Contact forces on a line: energy bounds for ABCD with masses 2 : 6 : 4 : 3

Particles on a continuous line, at zero total momentum, have H = Σpᵢ²/2mᵢ − Σgᵢⱼ δ(xᵢ − xⱼ), with ħ = 1, masses m_A = 2, m_B = 6, m_C = 4 and m_D = 3, and couplings g_AB = 3, g_AC = 3, g_AD = −1, g_BC = 4, g_BD = 2 and g_CD = 4. Bound the bottom E of the spectrum of ABCD, and test its stability.

Bounds given as decimals are rounded outwards (lower ones down, upper ones up), and decimal values of ε down. Percentages come from the printed numbers.

Pairs. If the kinetic energy is shared out as Σaᵢⱼpᵢⱼ², with pᵢⱼ conjugate to xᵢ − xⱼ, each attractive pair contributes at least −g²/4a. With μ the reduced mass, the naive a = 1/(6μ) drops the pairs' overall motion, and Hall and Post's a = (mᵢ + mⱼ)/(2μΣm) does not. Their optimized version also mixes spectators' momenta into each pᵢⱼ (particles are numbered alphabetically). Percentages are gaps to the best upper bound, relative to its size.
The attractive pairs AB, AC, BC, BD and CD get a = (1/9, 1/8, 5/72, 1/12, 7/72) and E ≥ −81/4 − 18 − 288/5 − 12 − 288/7 ≥ −149.00 (129%), or a = (8/45, 3/20, 5/36, 3/20, 49/360) and E ≥ −405/32 − 15 − 144/5 − 20/3 − 1440/49 ≥ −92.52 (42%). With p₁₂ = (p₁ − p₂)/2 − (51/166)p₃ − (27/83)p₄, p₁₃ = (p₁ − p₃)/2 − (47/174)p₂ − (28/87)p₄, p₂₃ = (p₂ − p₃)/2 + (1/18)p₁ − (1/36)p₄, p₂₄ = (p₂ − p₄)/2 + (1/4)p₁ + (5/29)p₃ and p₃₄ = (p₃ − p₄)/2 + (25/112)p₁ + (11/56)p₂, the shares can be a = (0.18226, 0.18990, 0.16199, 0.099653, 0.20437), rounded down, and E ≥ −78.50 (21%).

Orderings. Cut space into the orderings of the particles, and split each contact's g into shares y and y′ for the two orderings that meet there. In one ordering, give the particles numbers u that step up by y from left to right. Completing the squares |∂ᵢΨ + 2mᵢuᵢΨ|², with Σmu shifted to 0, absorbs those shares and leaves the energy ε = −2[Σmu² − (Σmu)²/Σm], so E ≥ min ε. One choice is y = g/2. Another is Barta's, 2mᵢuᵢ = −∂ᵢ ln ψ for ψ = exp(−Σκᵢⱼ|xᵢ − xⱼ|) with κ = μg, and then ε is ψ's local energy. Mirror images are counted together.
Here κ = 9/2 (AB), 4 (AC), −6/5 (AD), 48/5 (BC), 4 (BD) and 48/7 (CD).
ordering | ε for y = g/2 | 2mu from ψ | its ε
ABCD | −1477/15 | −73/10, −91/10, 236/35, 338/35 | −829/20
ABDC | −339/5 | −73/10, −91/10, −142/35, 716/35 | −75.28
ACBD | −339/5 | −73/10, −436/35, 101/10, 338/35 | −56.77
ACDB | −411/5 | −73/10, −436/35, 58/35, 181/10 | −60.48
ADBC | −553/15 | −73/10, −422/35, −11/10, 716/35 | −2519/28
ADCB | −399/5 | −73/10, −422/35, 44/35, 181/10 | −1301/20
BACD | −111 | −181/10, 17/10, 236/35, 338/35 | −197/4
BADC | −219/5 | −181/10, 17/10, −142/35, 716/35 | −83.08
BCAD | −291/5 | −181/10, −44/35, 97/10, 338/35 | −66.57
BDAC | −99/5 | −181/10, −58/35, −7/10, 716/35 | −80.20
CABD | −339/5 | −716/35, 7/10, 101/10, 338/35 | −76.48
CBAD | −697/15 | −716/35, 11/10, 97/10, 338/35 | −91.48
Halving is limited by BACD, where u = (0, 3/2, 3, 5) and E ≥ −2[231/2 − 30²/15] = −111 (71%). Barta's choice is limited by CBAD, and gives E ≥ −91.48 (41%).

Best shares. Maximizing min ε, with y + y′ ≥ g at each contact, is a convex problem, whose solution is rounded here. The last column compares its multipliers with the orderings' probabilities in the best one-term trial state, each rounded so that they add up to 1.
ordering | y | ε | probability
ABCD | 1.369, 1.76, 1.35 | −65.54 | 0.137 / 0.159
ABDC | 1.161, 0.433, 2.65 | −65.51 | 0.097 / 0.092
ACBD | 0.851, 2.24, 1.038 | −65.54 | 0.133 / 0.143
ACDB | 0.523, 2.097, 0.962 | −65.52 | 0.082 / 0.088
ADBC | −0.187, 1.567, 2.336 | −65.54 | 0.100 / 0.087
ADCB | −0.269, 1.903, 1.664 | −65.50 | 0.093 / 0.092
BACD | 1.631, 0.895, 1.233 | −65.50 | 0.063 / 0.071
BADC | 1.839, −0.985, 2.767 | −65.54 | 0.045 / 0.041
BCAD | 1.76, 2.105, −0.731 | −65.57 | 0.069 / 0.067
BDAC | 1.221, −0.015, 2.477 | −65.56 | 0.038 / 0.037
CABD | 2.149, 0.963, 0.779 | −65.51 | 0.066 / 0.060
CBAD | 2.24, 2.037, −0.813 | −65.54 | 0.077 / 0.063
So E ≥ −65.57, and with six decimals in y, E ≥ −65.53 (0.86%, 0.1 s).

Upper bounds. The state exp(−Σ c × gap between neighbours) is continuous if each rate c depends only on the two groups that the gap separates, and an ordering then has weight Π1/c, as does its mirror image.
Barta's ψ has c = 73/10 (A|BCD), 181/10 (B|ACD), 716/35 (C|ABD), 338/35 (D|ABC), 82/5 (AB|CD), 1383/70 (AC|BD) and 271/14 (AD|BC), and the weighted mean of its unrounded ε gives E ≤ −63.84. Rates (8, 18, 19, 11, 18, 20, 19) give −64.56, and a sum of six such terms gives −64.97 (5.8 s).

Result. The same method bounds the fragments, whose energies are the break-up thresholds. For the whole cluster, −65.53 ≤ E ≤ −64.97. The thresholds obey E(BCD) ≥ −47.04, E(ABC) ≥ −40.74, E(CD) + E(AB) ≥ −20.47 and E(BC) + E(AD) ≥ −19.20, and the rest are no lower than the last, so ABCD is stable by at least 17.